Lower bounds from spin-reflection positivity for an octagonal antiprism in the attractive Hubbard model

The 16 sites have one orbital each, and the 32 bonds are 1–2–…–16, 1–3, 1–15, 1–16, 2–4, 2–16, 3–5, 4–6, 5–7, 6–8, 7–9, 8–10, 9–11, 10–12, 11–13, 12–14, 13–15 and 14–16. The Hamiltonian is H = −t Σ hᵢⱼ + U Σ nᵢ↑nᵢ↓, where hᵢⱼ = Σσ (c†ᵢσ cⱼσ + h.c.) hops along a bond. Here t = 1 and U = −4, so energies are in units of t.

E(N) is the lowest energy of this finite lattice model with N electrons. We certify E(4) and its even neighbours.

Bounds are rounded outwards (lower ones down, upper ones up), unless marked ≈. Differences and percentages come from the printed numbers, and errors marked < are rounded up.

Every multiplet of 4 electrons has a state with two of each spin. Its amplitudes form a 120×120 matrix W, indexed by the up and down occupations a and b. H acts as L(W) = TW + WT + D∘W, where T is the one-body operator for two spinless fermions, ∘ multiplies entries and D(a, b) = −4a·b. So D is minus a Gram matrix.

Replacing a Hermitian W by |W| can't raise that term and changes no other, so some lowest state has W₀ ⪰ 0 (Lieb). If W ≻ 0 and L(W) ⪰ eW, then E(4) tr(W₀W) = tr(W₀L(W)) ≥ e tr(W₀W). This matrix form of Barta's bound needs only 120×120 factorizations for 14,400 amplitudes. The one-electron levels are −4, −3.262 (twice), −1.414 (twice), 0, 0.434 (twice), 0.649 (twice), 1.414 (twice), 2 (twice) and 2.180 (twice). W = 1 has L(W) = 2T − 8, so the lowest two give e ≈ 2×(−7.262) − 8 = −22.524. The best determinant found gives −15.69295 and a converged Lanczos vector −16.60374. Errors below are measured from the latter, as shares of the correlation energy between the two, 0.91079.

The matrix exp(−βT) is a number-projected BCS state, and multiplying its entries by exp(−gD), a Gutzwiller factor, keeps it positive. With tr W² = 1 and δ = 10⁻⁷ added to the diagonal, the largest e and the Rayleigh quotient bracket E(4) (a dash is below −100):

β | g = 0 | g = 0.05 | g = 0.1 | g = 0.2 | g = 0.3
0.3 | [−17.9, −14.9] | [−18.3, −14.3] | [−18.7, −13.6] | [−19.4, −12.1] | [−20.2, −10.9]
0.5 | [−34, −16.11] | [−17.16, −15.99] | [−17.52, −15.60] | [−18.3, −14.2] | [−19.1, −12.6]
0.7 | [−99, −16.18] | [−24.0, −16.38] | [−16.99, −16.31] | [−17.7, −15.3] | [−18.5, −13.7]
1.5 | [–, −15.92] | [−40, −16.31] | [−23.2, −16.527] | [−18.5, −16.23] | [−18.4, −15.0]
3 | [–, −15.82] | [−52, −16.20] | [−35, −16.44] | [−24.7, −16.27] | [−21.4, −15.1]
10 | [–, −15.77] | [−57, −16.15] | [−37, −16.39] | [−25.3, −16.25] | [−21.7, −15.1]

The best lower bound here, at β = 0.7 and g = 0.1, errs by 42%, and the best upper bound, at β = 1.5 and g = 0.1, by 8.4%. The latter state's own lower bound is worse than that of W = 1. Lanczos vectors grown from W = 1 needn't be positive, so δ is tuned for their lower bounds.

steps | least eigenvalue of W | δ | E(4) ≥ | error | E(4) ≤ | error
4 | −0.01 | 0.03 | −17.24 | 70% | −16.019 | 64%
8 | −0.002 | 0.01 | −17.33 | 80% | −16.582 | 2.4%
12 | 5×10⁻⁴ | 0.001 | −16.655 | 5.6% | −16.60369 | 0.0055%
16 | 5×10⁻⁴ | 3×10⁻⁵ | −16.6059 | 0.24% | −16.60374 | <0.002%

After 38 Lanczos steps, W's eigenvalues begin 0.647, 0.647, 0.199, 0.118 and 0.118. With δ = 10⁻⁷ it proves −16.60375 ≤ E(4) ≤ −16.60374, in 0.04 s. Other sectors go the same way.

N | size of W | free electrons | E(N) ≥ | E(N) ≤ | E(N) − E(N − 2)
2 | 16 | −8.000 | −8.5984 | −8.5983 | –
4 | 120 | −14.524 | −16.6038 | −16.6037 | [−8.0055, −8.0053]
6 | 560 | −21.048 | −24.3780 | −24.3779 | [−7.7743, −7.7741]

So at N = 4 the next pair costs 0.2310 to 0.2314 more than the last, against 0.000 for free electrons.